Binary alloy on the body-centred tetragonal lattice, with V₁, V₂, V₃ and V₄

The infinite body-centred tetragonal lattice consists of the integer points (x, y, z) with all three coordinates even or all odd, with metric R² = x² + y² + 3z². Each site has an occupation n = 0 or 1, and H = Σ V nᵢnⱼ, counting each pair once, with couplings labelled by symmetry class. A solute atom has n = 1, and a host atom n = 0.

class | R² | example | pairs per site
1 | 4 | (0,0,0) to (2,0,0) | 2
2 | 5 | (0,0,0) to (1,1,1) | 4
3 | 8 | (0,0,0) to (2,2,0) | 2
4 | 12 | (0,0,0) to (0,0,2) | 1

Bound the least energy per site E₀ at each concentration θ from 0 to 1/2, for (V₁, V₂, V₃, V₄) = (5, 4, 1, −1), (10, 6, 5, 1), (12, 7, 8, 4), (3, 3, 1, 1), (10, 3, 4, 3) and (3, 3, 1, 2).

With spatial averages θ = ⟨n⟩ and P = ⟨nᵢnⱼ⟩, the energy per site is E = 2V₁P₁ + 4V₂P₂ + 2V₃P₃ + V₄P₄. An inequality that holds in every state of a small cluster can be averaged over all the cluster's symmetry images. That makes it a linear constraint on these moments in any configuration, periodic or not. Below, a, b, c, … are the values on a cluster's sites, in order, and brackets give the classes of their pairs. Coexisting domains of two structures attain the chord between their points (θ, E). Kanamori's method proves a chord to be E₀ by writing E minus the chord as a sum of nonnegative terms.

For (5, 4, 1, −1), E = 10P₁ + 16P₂ + 2P₃ − P₄. A search of periodic cells suggests these structures, with moments (θ, P₁, P₂, P₃, P₄):
I: the pure host; (0, 0, 0, 0, 0); E = 0
II: solute atoms only where 2x + y ≡ 0 mod 5 (5-site cell, space group I4/m); (1/5, 0, 0, 0, 1/5); E = −1/5
III: solute atoms only where 3x − y ≡ 0 mod 8 (4-site cell, space group Immm); (1/4, 0, 0, 1/8, 1/4); E = 0
IV: solute atoms only where 2x + y ≡ 0, 1 mod 5 (5-site cell, space group C2/m); (2/5, 1/10, 1/10, 1/10, 2/5); E = 12/5
V: solute atoms only where x − y ≡ 0 mod 4 (2-site cell, space group Cmmm); (1/2, 0, 1/4, 1/2, 1/2); E = 9/2

On the pair a (0,0,0), b (0,0,2) [in class 4], L₁ = ⟨b(1−a)⟩ = θ − P₄ ≥ 0.
Chord I–II is exact, as E + θ = L₁ + 10P₁ + 16P₂ + 2P₃ ≥ 0.
On the 5-site cluster a (0,0,0), b (2,0,0), c (0,2,0), d (2,2,0), e (1,1,1) [ab, ac, bd, cd in class 1; ae, be, ce, de in 2; ad, bc in 3], the integer N = a+b+c+d+e has ⟨N⟩ = 5θ and ⟨N²⟩ = 5θ + 8P₁ + 8P₂ + 4P₃, so (N−1)(N−2) ≥ 0 gives L₂ = 1 − 5θ + 4P₁ + 4P₂ + 2P₃ ≥ 0.
Chord II–III is exact, as E − (4θ − 1) = L₁ + L₂ + 6P₁ + 12P₂ ≥ 0.
On the tetrahedron a (0,0,0), b (2,0,0), c (1,−1,1), d (1,1,1) [ab, cd in 1; ac, ad, bc, bd in 2], N = a+b+c+d has ⟨N⟩ = 4θ and ⟨N²⟩ = 4θ + 4P₁ + 8P₂, so (N−1)(N−2) ≥ 0 gives L₃ = 1 − 4θ + 2P₁ + 4P₂ ≥ 0.
Chord III–IV is exact, as E − (16θ − 4) = L₁ + L₂ + 3L₃ ≥ 0.
On the sites of L₂, N = a+b+c+d+e has ⟨N⟩ = 5θ and ⟨N²⟩ = 5θ + 8P₁ + 8P₂ + 4P₃, so (N−2)(N−3) ≥ 0 gives L₄ = 3 − 10θ + 4P₁ + 4P₂ + 2P₃ ≥ 0.
Chord IV–V is exact, as E − (21θ − 6) = L₁ + 3L₃ + L₄ ≥ 0.

The formation energies E − 27θ are −28/5 (II), −27/4 (III), −42/5 (IV) and −9 (V). A linear program at fixed θ also bounds E₀, starting from the range that the one-site moment leaves each term alone (Fréchet's inequalities). The table gives its bound at the θ of II, III, IV and V as larger clusters are admitted, and the worst gap there, relative to the 9/4 by which V beats a random arrangement with the same θ, which has E = 27/4.

θ | 1/5 | 1/4 | 2/5 | 1/2 | gap
each term alone (Fréchet) | −1/5 | −1/4 | −2/5 | −1/2 | 222%
plus L on ≤ 4 sites | −1/5 | −1/4 | 2 | 7/2 | 44%
plus L on ≤ 5 sites | −1/5 | 0 | 12/5 | 9/2 | 0

For (10, 6, 5, 1), E = 20P₁ + 24P₂ + 10P₃ + P₄. The candidates are:
I: θ = 0, E = 0
VI: solute atoms only where 3x + 2y + 3z ≡ 0 mod 12 (6-site cell, space group C2/m); (1/6, 0, 0, 0, 0); E = 0
II: θ = 1/5, E = 1/5
VII: solute atoms only where x + y + z ≡ 0 mod 3 (3-site cell, space group C2/m); (1/3, 0, 1/12, 1/6, 0); E = 11/3
IV: θ = 2/5, E = 29/5
VIII: solute atoms only where x − z ≡ 0 mod 4 (2-site cell, space group C2/m); (1/2, 1/4, 1/4, 0, 0); E = 11

Chord I–VI is exact, as E = 20P₁ + 24P₂ + 10P₃ + P₄ ≥ 0.
On the octahedron a (1,1,−1), b (0,0,0), c (2,0,0), d (0,2,0), e (2,2,0), f (1,1,1) [bc, bd, ce, de in 1; ab, ac, ad, ae, bf, cf, df, ef in 2; be, cd in 3; af in 4], N = a+b+c+d+e+f has ⟨N⟩ = 6θ and ⟨N²⟩ = 6θ + 8P₁ + 16P₂ + 4P₃ + 2P₄, so (N−1)(N−2) ≥ 0 gives L₅ = 1 − 6θ + 4P₁ + 8P₂ + 2P₃ + P₄ ≥ 0.
Chord VI–II is exact, as E − (6θ − 1) = L₅ + 16P₁ + 16P₂ + 8P₃ ≥ 0.
Chord II–VII is exact, as E − (26θ − 5) = 4L₂ + L₅ ≥ 0.
On the sites of L₅, N = a+b+c+d+e+f has ⟨N⟩ = 6θ and ⟨N²⟩ = 6θ + 8P₁ + 16P₂ + 4P₃ + 2P₄, so (N−2)(N−3) ≥ 0 gives L₆ = 3 − 12θ + 4P₁ + 8P₂ + 2P₃ + P₄ ≥ 0.
Chord VII–IV is exact, as E − (32θ − 7) = 4L₂ + L₆ ≥ 0.
Chord IV–VIII is exact, as E − (52θ − 15) = 4L₄ + L₆ ≥ 0.
The formation energies E − 55θ are −55/6 (VI), −54/5 (II), −44/3 (VII), −81/5 (IV) and −33/2 (VIII). At θ = 2/5 the linear program's bound, with Fréchet's inequalities always kept, drops from 29/5 to 27/5 without L₆. No other single L matters there.

For (12, 7, 8, 4), E = 24P₁ + 28P₂ + 16P₃ + 4P₄. The candidates are:
I: θ = 0, E = 0
VI: θ = 1/6, E = 0
IX: solute atoms only at (0,0,0), with periods (1,1,1), (3,−1,−1), (−1,3,−1) (4-site cell, space group C2/m); (1/4, 0, 1/16, 0, 0); E = 7/4
X: solute atoms only where 3x + 2y + 3z ≡ 0, 4 mod 12 (6-site cell, space group C2/m); (1/3, 1/12, 1/12, 0, 0); E = 13/3
VIII: θ = 1/2, E = 13

Chord I–VI is exact, as E = 24P₁ + 28P₂ + 16P₃ + 4P₄ ≥ 0.
Chord VI–IX is exact, as E − (21θ − 7/2) = (7/2)L₅ + 10P₁ + 9P₃ + (1/2)P₄ ≥ 0.
Chord IX–X is exact, as E − (31θ − 6) = 5L₂ + L₅ + 4P₃ + 3P₄ ≥ 0.
On the square a (0,0,0), b (2,0,0), c (0,2,0), d (2,2,0) [ab, ac, bd, cd in 1; ad, bc in 3], N = a+b+c+d has ⟨N⟩ = 4θ and ⟨N²⟩ = 4θ + 8P₁ + 4P₃, so (N−1)(N−2) ≥ 0 gives L₇ = 1 − 4θ + 4P₁ + 2P₃ ≥ 0.
Chord X–VIII is exact, as E − (52θ − 13) = (7/2)L₆ + (5/2)L₇ + 4P₃ + (1/2)P₄ ≥ 0.
The formation energies E − 72θ are −12 (VI), −65/4 (IX), −59/3 (X) and −23 (VIII). At θ = 1/2 the linear program's bound drops from 13 to 12 without L₆. No other single L matters there.

For (3, 3, 1, 1), E = 6P₁ + 12P₂ + 2P₃ + P₄. The candidates are:
I: θ = 0, E = 0
VI: θ = 1/6, E = 0
III: θ = 1/4, E = 1/2
VII: θ = 1/3, E = 4/3
XI: solute atoms only where x + y + z ≡ 0, 1 mod 4 (4-site cell, space group I4₁/amd); (1/2, 0, 1/4, 1/2, 0); E = 4

Chord I–VI is exact, as E = 6P₁ + 12P₂ + 2P₃ + P₄ ≥ 0.
Chord VI–III is exact, as E − (6θ − 1) = L₅ + 2P₁ + 4P₂ ≥ 0.
Chord III–VII is exact, as E − (10θ − 2) = L₃ + L₅ ≥ 0.
Chord VII–XI is exact, as E − (16θ − 4) = L₃ + L₆ ≥ 0.
The formation energies E − 21θ are −7/2 (VI), −19/4 (III), −17/3 (VII) and −13/2 (XI). At θ = 1/2 the linear program's bound drops from 4 to 15/4 without L₃ and 3 without L₆. No other single L matters there.

For (10, 3, 4, 3), E = 20P₁ + 12P₂ + 8P₃ + 3P₄. The candidates are:
I: θ = 0, E = 0
VI: θ = 1/6, E = 0
IX: θ = 1/4, E = 3/4
VII: θ = 1/3, E = 7/3
XI: θ = 1/2, E = 7

Chord I–VI is exact, as E = 20P₁ + 12P₂ + 8P₃ + 3P₄ ≥ 0.
Chord VI–IX is exact, as E − (9θ − 3/2) = (3/2)L₅ + 14P₁ + 5P₃ + (3/2)P₄ ≥ 0.
Chord IX–VII is exact, as E − (19θ − 4) = (3/2)L₅ + (5/2)L₇ + 4P₁ + (3/2)P₄ ≥ 0.
Chord VII–XI is exact, as E − (28θ − 7) = 2L₃ + (1/2)L₆ + (7/2)L₇ + (5/2)P₄ ≥ 0.
The formation energies E − 43θ are −43/6 (VI), −10 (IX), −12 (VII) and −29/2 (XI). At θ = 1/2 the linear program's bound drops from 7 to 6 without L₇. No other single L matters there.

For (3, 3, 1, 2), E = 6P₁ + 12P₂ + 2P₃ + 2P₄. The candidates are:
I: θ = 0, E = 0
VI: θ = 1/6, E = 0
XII: solute atoms only where x + y + z ≡ 0 mod 4 (4-site cell, space group I4/mmm); (1/4, 0, 0, 1/4, 0); E = 1/2
VII: θ = 1/3, E = 4/3
XI: θ = 1/2, E = 4

Chord I–VI is exact, as E = 6P₁ + 12P₂ + 2P₃ + 2P₄ ≥ 0.
Chord VI–XII is exact, as E − (6θ − 1) = L₅ + 2P₁ + 4P₂ + P₄ ≥ 0.
Chord XII–VII is exact, as E − (10θ − 2) = L₃ + L₅ + P₄ ≥ 0.
Chord VII–XI is exact, as E − (16θ − 4) = L₃ + L₆ + P₄ ≥ 0.
The formation energies E − 22θ are −11/3 (VI), −5 (XII), −6 (VII) and −7 (XI). At θ = 1/2 the linear program's bound drops from 4 to 3 without L₆. No other single L matters there.

The searches whose results were kept took 0.03 s, with candidate clusters and inequalities already listed.